From DQ towards DQG, one inequality at a time: HOB⁻ with O–H at 1.4 Å, (7e, 7o)

The model geometry is Cs, with these bond lengths in Å: B–O 1.40; O–H 0.97. Angle: H–O–B 107°. From there O–H is set to 1.4 Å, the pieces moving rigidly. H is the Coulomb Hamiltonian of 7 electrons in the 7 natural orbitals of a ²A′ CASSCF/def2-TZVP solution, with 4 inner orbitals (3 a′, 1 a″) kept full. This finite model is defined by its integrals in double precision, and its lower bounds say nothing about the continuum.

Orbitals (Cs labels; main atomic weights):
1 (a′): σ(B–O); O 2p 69%, B 2s 15%
2 (a′): mixed; O 2p 73%, B 2p 14%
3 (a′): on B; B 2s 63%, B 2p 31%
4 (a′): σ*(O–H); H 1s 71%, B 2p 7%, non-valence 11%
5 (a″): B 2pπ
6 (a′): in-plane π*(B–O); B 2p 61%, O 2p 19%, non-valence 18%
7 (a′): σ*(B–O); B 2p 40%, O 2p 17%, B 2s 16%, non-valence 17%

The determinant Φ with occupations |2221000⟩ and unpaired spins up lies at −100.0472 hartree. E is H's lowest doublet eigenvalue, in millihartree (mEh) from there, and −E will be called the correlation energy. Starting from the DQ lower bound, how much does each short violated inequality of type G buy?

Energy bounds are rounded outwards (lower ones down, upper ones up). The gaps and percentages that follow come from the printed numbers.

⟨H⟩ is linear in the one- and two-electron density matrices (the moments), so its minimum under conditions that every state obeys is a lower bound, here certified in interval arithmetic. The minimizing moments are called the optimum. With annihilators a, occupations n = a†a and their total N, ⟨B†B⟩ ≥ 0 for any linear combination B of monomials aa (D), a†a† (Q) or a†a (G). With S_z = S = 1/2, the sum rules are ⟨X(N↑ − 4)⟩ = ⟨X(N↓ − 3)⟩ = ⟨XS₊⟩ = 0 for X = 1 or a†a.

Full CI (420 ²A′ functions) gives a state Ψ with the leading weights |2221000⟩ 0.944, |2201200⟩ 0.023, |2021020⟩ 0.0087, |1121011⟩ 0.0084, |0221002⟩ 0.0045, |2120020⟩ 0.0020 and occupations 1.978, 1.966, 1.946, 0.998, 0.051, 0.038, 0.023. Ψ proves E ≤ −76.50 and is numerically exact, so a lower bound's gap to that is its own slack. DQ gives E ≥ −313.2, a gap of 309% of the correlation energy, and DQG gives E ≥ −83.00 (8.5%, in 1.9 s). Each step below finds a few monomials that expose a violation in the last optimum, imposes the condition on all their combinations (a small block of its matrix), and minimizes again. Progress is given as a share of the way from DQ to DQG. Moments are uncertified, and those of the DQ optimum include the occupations 1.805, 1.707, 1.555, 1.012, 0.484, 0.247, 0.190.

Step 1. The optimum violates G on orbitals 4 [σ*(O–H)] and 5 [B 2pπ]. For B = a†₄↑a₅↓, B†B = (1−n₄↑)n₅↓ = n₅↓ − n₄↑n₅↓ has the rounded mean 0.000 in Ψ, but −0.158 in that optimum. Then E ≥ −309.1, up by 4.1, and 1.8% of the way.

Step 2. The optimum violates G on orbitals 1 [σ(B–O)] and 3 [on B]. For B = a†₁↑a₃↓, B†B = (1−n₁↑)n₃↓ = n₃↓ − n₁↑n₃↓ has the mean 0.010 in Ψ, but −0.059 in that optimum. Then E ≥ −308.5, up by 0.6, and 2.0% of the way.

Step 3. The optimum violates G on orbitals 2 [mixed], 4 [σ*(O–H)] and 5 [B 2pπ]. Take B₁ = a†₂↑a₅↓ and B₂ = a†₄↑a₅↓.
rounded mean of | Ψ | after step 2
B₁†B₁ = (1−n₂↑)n₅↓ = n₅↓ − n₂↑n₅↓ | 0.000 | 0.001
B₂†B₂ = (1−n₄↑)n₅↓ = n₅↓ − n₄↑n₅↓ | 0.000 | 0.000
B₁†B₂ = −n₅↓a†₄↑a₂↑ | 0.000 | −0.072
In the last column B₂ has a mean square of about zero, which by Cauchy–Schwarz leaves no room for such a cross term. For B = B₁ + B₂, ⟨B†B⟩ = 0.001 + 0.000 − 2×0.072 = −0.143, against 0.000 in Ψ. Then E ≥ −307.5, up by 1.0, and 2.5% of the way.

Step 4. The optimum violates G on orbitals 1 [σ(B–O)], 4 [σ*(O–H)], 5 [B 2pπ] and 7 [σ*(B–O)]. Take B₁ = n₅↑, B₂ = n₄↓ and B₃ = a†₁↑a₇↑.
rounded mean of | Ψ | after step 3
B₁†B₁ = n₅↑ | 0.025 | 0.351
B₂†B₂ = n₄↓ | 0.003 | 0.284
B₃†B₃ = (1−n₁↑)n₇↑ = n₇↑ − n₁↑n₇↑ | 0.010 | 0.083
B₁†B₂ = n₄↓n₅↑ | 0.000 | 0.321
B₁†B₃ = n₅↑a†₁↑a₇↑ | 0.000 | 0.097
B₂†B₃ = n₄↓a†₁↑a₇↑ | 0.000 | −0.110
For B = B₁ − B₂ − B₃, the last column gives ⟨B†B⟩ = 0.351 + 0.284 + 0.083 − 2×0.321 − 2×0.097 − 2×0.110 = −0.338, against 0.038 in Ψ. Then E ≥ −304.0, up by 3.5, and 4.0% of the way.

Step 5. The optimum violates G on orbitals 1 [σ(B–O)], 3 [on B] and 7 [σ*(B–O)]. Take B₁ = a†₃↓a₁↓ and B₂ = a†₃↓a₇↓.
rounded mean of | Ψ | after step 4
B₁†B₁ = n₁↓(1−n₃↓) = n₁↓ − n₁↓n₃↓ | 0.027 | 0.153
B₂†B₂ = (1−n₃↓)n₇↓ = n₇↓ − n₃↓n₇↓ | 0.001 | 0.058
B₁†B₂ = (1 − n₃↓)a†₁↓a₇↓ | 0.000 | −0.154
In the last column the cross term's size exceeds the Cauchy–Schwarz limit √(0.153×0.058) = 0.094. For B = B₁ + B₂, ⟨B†B⟩ = 0.153 + 0.058 − 2×0.154 = −0.097, against 0.028 in Ψ. Then E ≥ −303.4, up by 0.6, and 4.3% of the way.

Step 6. The optimum violates G on orbitals 1 [σ(B–O)], 4 [σ*(O–H)] and 7 [σ*(B–O)]. Take B₁ = a†₄↑a₁↓ and B₂ = a†₄↑a₇↓.
rounded mean of | Ψ | after step 5
B₁†B₁ = n₁↓(1−n₄↑) = n₁↓ − n₁↓n₄↑ | 0.003 | 0.202
B₂†B₂ = (1−n₄↑)n₇↓ = n₇↓ − n₄↑n₇↓ | 0.001 | 0.002
B₁†B₂ = (1 − n₄↑)a†₁↓a₇↓ | 0.000 | 0.119
In the last column the cross term's size exceeds the Cauchy–Schwarz limit √(0.202×0.002) = 0.020. For B = B₁ − 2B₂, ⟨B†B⟩ = 0.202 + 4×0.002 − 4×0.119 = −0.266, against 0.007 in Ψ. Then E ≥ −302.4, up by 1.0, and 4.7% of the way.

Step 7. The optimum violates G on orbitals 2 [mixed], 4 [σ*(O–H)] and 5 [B 2pπ]. Take B₁ = a†₄↑a₅↑, B₂ = a†₂↓a₅↓ and B₃ = a†₄↓a₅↓.
rounded mean of | Ψ | after step 6
B₁†B₁ = (1−n₄↑)n₅↑ = n₅↑ − n₄↑n₅↑ | 0.000 | 0.224
B₂†B₂ = (1−n₂↓)n₅↓ = n₅↓ − n₂↓n₅↓ | 0.000 | 0.047
B₃†B₃ = (1−n₄↓)n₅↓ = n₅↓ − n₄↓n₅↓ | 0.025 | 0.043
B₁†B₂ = a†₅↑a₄↑a†₂↓a₅↓ = −a†₂↓a†₅↑a₅↓a₄↑ | 0.000 | 0.106
B₁†B₃ = a†₅↑a₄↑a†₄↓a₅↓ = −a†₄↓a†₅↑a₅↓a₄↑ | 0.000 | 0.122
B₂†B₃ = −n₅↓a†₄↓a₂↓ | 0.000 | −0.019
For B = B₁ − B₂ − B₃, the last column gives ⟨B†B⟩ = 0.224 + 0.047 + 0.043 − 2×0.106 − 2×0.122 − 2×0.019 = −0.180, against 0.025 in Ψ. Then E ≥ −301.6, up by 0.8, and 5.0% of the way.

Step 8. The optimum violates G on orbitals 1 [σ(B–O)], 4 [σ*(O–H)] and 5 [B 2pπ]. Take B₁ = a†₄↑a₅↓ and B₂ = a†₁↑a₅↓.
rounded mean of | Ψ | after step 7
B₁†B₁ = (1−n₄↑)n₅↓ = n₅↓ − n₄↑n₅↓ | 0.000 | 0.002
B₂†B₂ = (1−n₁↑)n₅↓ = n₅↓ − n₁↑n₅↓ | 0.001 | 0.000
B₁†B₂ = −n₅↓a†₁↑a₄↑ | 0.000 | 0.031
In the last column B₂ has a mean square of about zero, which by Cauchy–Schwarz leaves no room for such a cross term. For B = B₁ − B₂, ⟨B†B⟩ = 0.002 + 0.000 − 2×0.031 = −0.060, against 0.001 in Ψ. Then E ≥ −301.5, up by 0.1, and 5.1% of the way.

Step 9. The optimum violates G on orbitals 6 [in-plane π*(B–O)] and 7 [σ*(B–O)]. For B = a†₆↑a₇↑, B†B = (1−n₆↑)n₇↑ = n₇↑ − n₆↑n₇↑ has the mean 0.009 in Ψ, but −0.021 in that optimum. Then E ≥ −301.2, up by 0.3, and 5.2% of the way.

Step 10. The optimum violates G on orbitals 1 [σ(B–O)], 3 [on B] and 7 [σ*(B–O)]. Take B₁ = a†₃↑a₁↑ and B₂ = a†₃↑a₇↑.
rounded mean of | Ψ | after step 9
B₁†B₁ = n₁↑(1−n₃↑) = n₁↑ − n₁↑n₃↑ | 0.026 | 0.052
B₂†B₂ = (1−n₃↑)n₇↑ = n₇↑ − n₃↑n₇↑ | 0.002 | 0.042
B₁†B₂ = (1 − n₃↑)a†₁↑a₇↑ | 0.000 | −0.075
In the last column the cross term's size exceeds the Cauchy–Schwarz limit √(0.052×0.042) = 0.047. For B = B₁ + B₂, ⟨B†B⟩ = 0.052 + 0.042 − 2×0.075 = −0.056, against 0.028 in Ψ. Then E ≥ −300.9, up by 0.3, and 5.3% of the way.

Some later steps, taken in the same way:
step | type | the block's lowest eigenvalue | E ≥ | of the way | gap over −E
15 | G | −0.041 | −298.1 | 6.6% | 290%
20 | G | −0.027 | −295.1 | 7.9% | 286%
30 | G | −0.017 | −292.9 | 8.8% | 283%
40 | G | −0.0088 | −291.9 | 9.3% | 282%

At step 10, withdrawing the block of step 1, 2, 3, 4, 5, 6, 7, 8, 9 or 10 would cost under 0.1, 0.2, 1.2, 3.5, 0.5, 1.2, 0.6, 0.1, 0.4 or 0.3 mEh. After step 40, the whole matrix still has an eigenvalue of −0.71 in G.